Two strictly correlated electrons in a double dot

In the continuous plane, the density ρ is a sum of normalized Gaussians ∝ exp(−a|r − R|²) with centres R on the z axis: weight 1.5 with a = 1 at z = 0 and weight 0.5 with a = 1 at z = 2.5. At distance d the two electrons repel with 1/d. V is the least mean repulsion of any plan, a joint distribution of their positions with density ρ.

Bounds on V are rounded outwards (lower ones down, upper ones up). Percentages come from the printed numbers.

Let s be the distance from the z axis. Each electron has ⟨z⟩ = 0.625, a variance of 1.67 in z, and ⟨s²⟩ = 0.500. The mean d² is at most about 4(1.67 + 0.500), which would need a fixed centre of mass. As 1/d is falling and convex in d², V ≥ 0.339, which misses by 17% of V (in percentages, the best upper bound below stands for V). Independent electrons would repel by 0.952 (uncertified).

Putting them on opposite sides of the axis keeps ρ and maximizes d² = (z − z′)² + (s + s′)², which leaves a transport problem in the half-plane of (z, s). On a mesh, a plan that pairs cells gives an upper bound. A bilinear Kantorovich potential with u(r) + u(r′) ≤ 1/d everywhere gives V ≥ ∫ρu. Both allow for the curvature of 1/d, at most 2/d³, inside the cells, and for the density beyond the mesh.
cells | V ≥ | V ≤ | gap/V | time
18×6 | 0.365 | 0.415 | 12% | 0.2 s
30×10 | 0.3986 | 0.4098 | 2.7% | 0.3 s
48×16 | 0.4049 | 0.4082 | 0.81% | 2 s
72×24 | 0.40641 | 0.40765 | 0.30% | 14 s
108×36 | 0.40691 | 0.40744 | 0.13% | 160 s

Moving the dots, with their shapes fixed (72×24 cells):
centres | V ≥ | V ≤
0, 0.625 | 0.5465 | 0.5487
0, 1.25 | 0.5000 | 0.5019
0, 3.75 | 0.3517 | 0.3529

The rest is uncertified, from the finest mesh. For an electron at a given z, the table has the density per unit length, the mean number to its left, its partner's mean position and distance, u on and off the axis, and half the Hartree potential on the axis, which an independent partner would give. Only the potentials' slopes are comparable.
z | per length | number to the left | partner's z | distance | u, s = 0 | u, s = 0.6 | ½v_H
−1 | 0.31 | 0.12 | 0.9 | 2.1 | 0.206 | 0.174 | 0.93
−0.5 | 0.66 | 0.36 | 1.5 | 2.4 | 0.294 | 0.267 | 1.26
0 | 0.85 | 0.75 | 1.8 | 2.6 | 0.355 | 0.330 | 1.43
0.5 | 0.66 | 1.14 | −0.7 | 2.3 | 0.396 | 0.325 | 1.31
1 | 0.34 | 1.39 | −0.7 | 2.1 | 0.292 | 0.246 | 1.05
1.5 | 0.19 | 1.51 | −0.6 | 2.4 | 0.188 | 0.160 | 0.87
2 | 0.24 | 1.62 | −0.4 | 2.6 | 0.104 | 0.086 | 0.80
2.5 | 0.28 | 1.75 | −0.2 | 2.9 | 0.036 | 0.024 | 0.76
3 | 0.22 | 1.88 | 0.1 | 3.1 | −0.022 | −0.031 | 0.65
3.5 | 0.10 | 1.96 | 0.3 | 3.3 | −0.072 | −0.079 | 0.50

The plan has a correlation coefficient of −0.44 along the axis and −0.74 across it. Its mean d² is 6.554, against the limit of 8.68, and d has mean 2.523 and spread 0.43. With 1.46 electrons below z = 1.25, both lie on one side of it with probability 0.46; the least possible is 0.46, and independence gives 0.61.